An electron in a layer with a Coulomb-like wall potential and an electric field: hypervirial bounds

In effective atomic units, H = −½ d²/dz² − 0.5/z + 2z acts in the 1D continuum region 0 < z < 2, with ψ = 0 on both walls. The electric force is 2, towards the left wall. Use moments of the density to locate E, the second level, and its force on the wall at z = R = 2, meaning −∂E/∂R at fixed potential.

Bounds, including intermediate ones, are rounded outwards (lower ones down, upper ones up). Gaps come from the printed numbers.

With z = 2x and e = 8E, u = ψ obeys −u″ + Qu = eu, where Q = −2/x + 32x. Let ∫u² dx = 1 and w = u′(1)². For g(0) = 0, the commutator with g∂ + ∂g gives ⟨Dg⟩ = g(1)w, where Dg = ½g‴ + 2(e − Q)g′ − Q′g. So
  g = x: w = 2e + 2⟨1/x⟩ − 96⟨x⟩
  g = x²: w = 4e⟨x⟩ + 6 − 160⟨x²⟩
  g = x³: w = 6e⟨x²⟩ + 3 + 10⟨x⟩ − 224⟨x³⟩
  g = x⁴: w = 8e⟨x³⟩ + 12⟨x⟩ + 14⟨x²⟩ − 288⟨x⁴⟩
  g = x⁵: w = 10e⟨x⁴⟩ + 30⟨x²⟩ + 18⟨x³⟩ − 352⟨x⁵⟩
  g = x⁶: w = 12e⟨x⁵⟩ + 60⟨x³⟩ + 22⟨x⁴⟩ − 416⟨x⁶⟩
  g = x⁷: w = 14e⟨x⁶⟩ + 105⟨x⁴⟩ + 26⟨x⁵⟩ − 480⟨x⁷⟩
  g = x⁸: w = 16e⟨x⁷⟩ + 168⟨x⁵⟩ + 30⟨x⁶⟩ − 544⟨x⁸⟩
If Dg > 0 inside and g(1) ≤ 0, the two sides have opposite signs, so no level has that e. Dg is linear in e, so checking two energies excludes all between. The windows below are placed knowing the levels, from local-energy bounds.

g = x − 50x² + 317x³ − 771x⁴ + 899x⁵ − 510x⁶ + 114x⁷ has g(1) = 0 and
  x·Dg = e(2x − 200x² + 1902x³ − 6168x⁴ + 8990x⁵ − 6120x⁶ + 1596x⁷) + 2 + 651x − 6178x² + 24176x³ − 85426x⁴ + 222798x⁵ − 313484x⁶ + 212160x⁷ − 54720x⁸.
At e = 26 that is 2 + 703x − 11378x² + 73628x³ − 245794x⁴ + 456538x⁵ − 472604x⁶ + 253656x⁷ − 54720x⁸, which stays above 0.28 on 0 < x < 1, coming closest near x = 0.47.
At e = 33 that is 2 + 717x − 12778x² + 86942x³ − 288970x⁴ + 519468x⁵ − 515444x⁶ + 264828x⁷ − 54720x⁸, which stays above 0.5 on 0 < x < 1, coming closest near x = 0.62.
This excludes 26 ≤ e ≤ 33.

g = 3x − 36x² − 123x³ + 1505x⁴ − 4212x⁵ + 5317x⁶ − 3213x⁷ + 759x⁸ has g(1) = 0 and
  x·Dg = e(6x − 144x² − 738x³ + 12040x⁴ − 42120x⁵ + 63804x⁶ − 44982x⁷ + 12144x⁸) + 6 − 585x + 16542x² − 99530x³ + 270756x⁴ − 653831x⁵ + 1526598x⁶ − 2189102x⁷ + 1542240x⁸ − 412896x⁹.
At e = 34 that is 6 − 381x + 11646x² − 124622x³ + 680116x⁴ − 2085911x⁵ + 3695934x⁶ − 3718490x⁷ + 1955136x⁸ − 412896x⁹, which stays above 0.67 on 0 < x < 1, coming closest near x = 0.51.
At e = 43 that is 6 − 327x + 10350x² − 131264x³ + 788476x⁴ − 2464991x⁵ + 4270170x⁶ − 4123328x⁷ + 2064432x⁸ − 412896x⁹, which stays above 0.65 on 0 < x < 1, coming closest near x = 0.16.
This excludes 34 ≤ e ≤ 43.

Local-energy bounds show that the second level is the only one between e = 43 and 74, with the next Δ ≈ 48.5 higher. For each degree of g, linear programs extend chains of excluded windows inwards from those two values until the steps become small, each aimed part of the way to the known level and checked exactly. On what is left, any g with g(1) = 1 puts w between the extremes of Dg.
degree | new windows | e ≥ | e ≤ | gap/Δ | w ≥ | w ≤ | seconds
4 | 0 | 43 | 74 | 0.64 | – | – | 0.05
6 | 0 | 43 | 74 | 0.64 | – | – | 0.07
8 | 2 | 44 | 74 | 0.62 | – | – | 0.1
10 | 13 | 47.9 | 56.6 | 0.18 | 52 | 71 | 0.5
12 | 16 | 49.3 | 51.4 | 0.043 | 54.7 | 59.6 | 0.6
14 | 17 | 49.53 | 50.43 | 0.019 | 55.1 | 57.3 | 0.8
16 | 9 | 49.53 | 50.16 | 0.013 | 55.1 | 56.6 | 0.7
The best of these give 6.191 ≤ E ≤ 6.270, and the force w/(2R³) = w/16 lies between 3.443 and 3.538.

The eigenfunction has e ≈ 49.59, ⟨1/x⟩ ≈ 3.129, ⟨x⟩ ≈ 0.5223 and ⟨x²⟩ ≈ 0.3395 (uncertified), so the first relation reads w ≈ 99.18 + 6.26 − 50.14 ≈ 55.3.